Exactly solvable pieces for the spin-1/2 Heisenberg model on the pendant-spin ruby lattice, J = (1, 1, 1)

Spins 1/2 sit on the infinite ruby lattice with one extra site hanging from every site. Its 2D cell has twelve sites (A1 to A6, B1 to B6), and A4(0,1) is A4 shifted by (0,1) cells. Each cell's 18 bonds form three symmetry classes:
class 1, J₁ = 1: A1–A3, A1–A6, A2–A4, A2–A5, A3–A6, A4–A5 (making triangles)
class 2, J₂ = 1: A1–A2, A1–A4(0,1), A2–A3(−1,0), A3–A5(0,1), A4–A6(−1,0), A5–A6 (making hexagons)
class 3, J₃ = 1: A1–B1, A2–B2, A3–B6, A4–B3, A5–B4, A6–B5 (to the pendant sites, making dimers)
H = Σ J Sᵢ·Sⱼ counts each bond once, with ħ = 1. Bound the ground-state energy per site, e.

Decimal bounds are rounded outwards (lower ones down, upper ones up). Gaps and percentages come from the printed numbers.

Let cₖ be the mean of ⟨S·S⟩ over class k. The classes have 1/2, 1/2 and 1/2 bonds per site, so e = (1/2)c₁ + (1/2)c₂ + (1/2)c₃. An operator inequality on a small piece, averaged over its symmetry copies, constrains c₁, c₂ and c₃ in any state. Minimizing e under such constraints gives a lower bound. A piece's sites are numbered as listed, and a sum of spins shares its letter with its quantum number.

Single bonds allow −3/4 ≤ c₁, c₂, c₃ ≤ 1/4, so e ≥ −9/8, with the optimum c = (−3/4, −3/4, −3/4).

Stars.
(a) On the three-arm star {A1, A2, B1, A4(0,1)}, K = S₂+S₃+S₄ and T = S₁+K give S₁·K = (1/2)T(T+1) − (1/2)K(K+1) − 3/8, with minimum −5/4 at (K, T) = (3/2, 1) (next −3/4 at (1/2, 0), then 1/4 at (1/2, 1)). Its bonds 1–2, 1–4 (class 2) and 1–3 (class 3) give 2c₂ + c₃ ≥ −5/4, which the last optimum's −9/4 violates.
(b) The three-arm star {A1, A3, A6, B1} has the levels of (a). Its bonds 1–2, 1–3 (class 1) and 1–4 (class 3) give 2c₁ + c₃ ≥ −5/4, which the last optimum's −9/4 violates.
By (a) and (b), e = (1/4)(2c₂ + c₃) + (1/4)(2c₁ + c₃) ≥ −5/16 − 5/16 = −5/8, now at c = (−1/4, −1/4, −3/4).

Simplices.
(c) On the triangle {A1, A3, A6}, T = S₁+S₂+S₃ gives S₁·S₂ + S₁·S₃ + S₂·S₃ = (1/2)T(T+1) − 9/8, with minimum −3/4 at T = 1/2 (next 3/4 at 3/2). Its three bonds of class 1 give 3c₁ ≥ −3/4, which the last optimum's −3/4 just meets.
They gain nothing, as c = (−1/4, −1/4, −3/4) still satisfies the one inequality kept for these pieces.

Complete multipartite pieces.
(d) On the square {A1, A5, A2, A6} (opposite corners first), K = S₁+S₂, L = S₃+S₄ and T = K+L give K·L = (1/2)T(T+1) − (1/2)L(L+1) − (1/2)K(K+1), with minimum −2 at (K, L, T) = (1, 1, 0) (next −1 at (1, 1, 1)). Its bonds 1–4, 2–3 (class 1) and 1–3, 2–4 (class 2) give 2c₁ + 2c₂ ≥ −2, which the last optimum's −1 satisfies.
They gain nothing, as c = (−1/4, −1/4, −3/4) still satisfies the one inequality kept for these pieces.

Pieces with weighted inner bonds.
(e) On the tailed triangle {A1, B1, A3, A6}, K = S₃+S₄, L = S₂+K and T = S₁+L give 2S₁·L + S₃·S₄ = T(T+1) − L(L+1) + (1/2)K(K+1) − 3/2, with minimum −9/4 at (K, L, T) = (0, 1/2, 0) and (1, 3/2, 1) (next −5/4 at (1, 1/2, 0)). Its bonds 1–3, 1–4, 3–4 (class 1) and 1–2 (class 3), counted with their weights, give 5c₁ + 2c₃ ≥ −9/4, which the last optimum's −11/4 violates.
By c₃ ≥ −3/4, (a) and (e), e = (1/20)c₃ + (1/4)(2c₂ + c₃) + (1/10)(5c₁ + 2c₃) ≥ −3/80 − 5/16 − 9/40 = −23/40, now at c = (−3/20, −1/4, −3/4).

Trial states give upper bounds.
Point the spins in a plane, with A1 at 0°, A2 at 180°, A3 at 120°, A4 at 300°, A5 at 60°, A6 at 240°, B1 at 180°, B2 at 0°, B3 at 120°, B4 at 240°, B5 at 60°, B6 at 300°, and turn them by 120° and 240° per cell along the two axes. Then c₁ = (1/4)cos 120°, c₂ = (1/4)cos 180° and c₃ = (1/4)cos 180°, so e ≤ −5/16 = −0.3125.
Put A2, A6, B1, B3, B4 and B6 down and A1, A3, A4, A5, B2 and B5 up, reversing with each step along the second axis. Then 4 of 6, 6 of 6 and 6 of 6 bonds are antiparallel, so c = (−1/12, −1/4, −1/4) and e ≤ −7/24 < −0.2916.
On each antiparallel bond, with i up and j down, now apply exp(−2iθ SˣᵢSʸⱼ), and write s = sin θ, u = cos θ. These gates commute, and a partner of spin S shortens a site's mean spin by u^(2S). Summing 2S over a site's partners gives m = 4 (A1, A3, A4, A5), 5 (A2, A6) and 1 (B1, B2, B3, B4, B5, B6). With g = uᵐ⁻¹, a gated bond's ⟨S·S⟩ is multiplied by gᵢgⱼ + s(gᵢ + gⱼ), and any other's by u^(2S) for each partner that its ends don't share:
  c₁ = (1/12)u⁶ − (1/6)u⁷ − (1/6)su³ − (1/6)su⁴
  c₂ = −(1/12)u⁶ − (1/6)u⁷ − (1/3)su³ − (1/6)su⁴
  c₃ = −(1/6)u³ − (1/12)u⁴ − (1/4)s − (1/6)su³ − (1/12)su⁴
At s = 0.32, c ≈ (−0.1423, −0.3081, −0.3557) and e ≤ −0.4030.
Or isolate the bonds {A1, B1}, {A2, B2}, {A3, B6}, {A4, B3}, {A5, B4} and {A6, B5}, repeated in every cell. Rotation-averaged ground states make all other bonds vanish. So e ≤ (−6 × 3/4)/12 = −3/8 = −0.375.

Each row keeps the pieces above it, except in the last column. Gaps run from the exact fractions above to the −0.4030 of the gated state, relative to its magnitude.
pieces added | inequalities kept for these pieces (the strongest for each left side) | e ≥ | gap | e ≥ from these and single bonds
single bonds | 6 | −1.1250 | 179% | −1.1250
stars | 13 | −0.6250 | 55% | −0.6250
simplices | 1 | −0.6250 | 55% | −0.8750
complete multipartite pieces | 1 | −0.6250 | 55% | −0.8750
pieces with weighted inner bonds | 11 | −0.5750 | 43% | −0.6250
The last column also rests on:
  5c₁ + 4c₂ + 2c₃ ≥ −13/4, from weights 2 (1–2, 1–3, 1–4, 1–5, 1–6) and 1 (5–6) on the 6-site piece {A1, A2, B1, A4(0,1), A3, A6}
  for simplices, e = (1/2)c₂ + (1/2)c₃ + (1/6)(3c₁) ≥ −3/8 − 3/8 − 1/8 = −7/8
  for complete multipartite pieces, e = (1/2)c₃ + (1/4)(2c₁ + 2c₂) ≥ −3/8 − 1/2 = −7/8
  for pieces with weighted inner bonds, e = (1/10)c₂ + (3/10)c₃ + (1/10)(5c₁ + 4c₂ + 2c₃) ≥ −3/40 − 9/40 − 13/40 = −5/8
Of the inequalities kept in all rows together, 20 aren't printed above, as no bound in the table needs them.

So −0.5750 ≤ e ≤ −0.4030. The gated state leaves slack 0.3943 in c₃ ≥ −3/4, 0.2781 in (a) and 0.8271 in (e). Multiplied by 1/20, 1/4 and 1/10, that is 11.5%, 40.4% and 48.1% of the gap of 0.1720. With e ≤ −0.4030, single bonds and the lettered inequalities force −0.250 ≤ c₁ ≤ 0.194; −0.694 ≤ c₂ ≤ 0.094; c₃ ≤ 0.138.

Varying J₃ alone also uses:
  2c₂ ≥ −1, from equal weights on the two-arm star {A1, A2, A4(0,1)}
  5c₁ + 4c₂ ≥ −11/4, from weights 2 (1–2, 1–3, 1–4, 1–5) and 1 (4–5) on the 5-site piece {A1, A2, A4(0,1), A3, A6}
  5c₁ + 4c₂ + 2c₃ ≥ −13/4, as above
The bound is then a broken line:
J₃ | optimal c | e ≥
0 to 1/2 | (−3/20, −1/2, −1/4) | −13/40 − (1/8)J₃
1/2 to 2 | (−3/20, −1/4, −3/4) | −1/5 − (3/8)J₃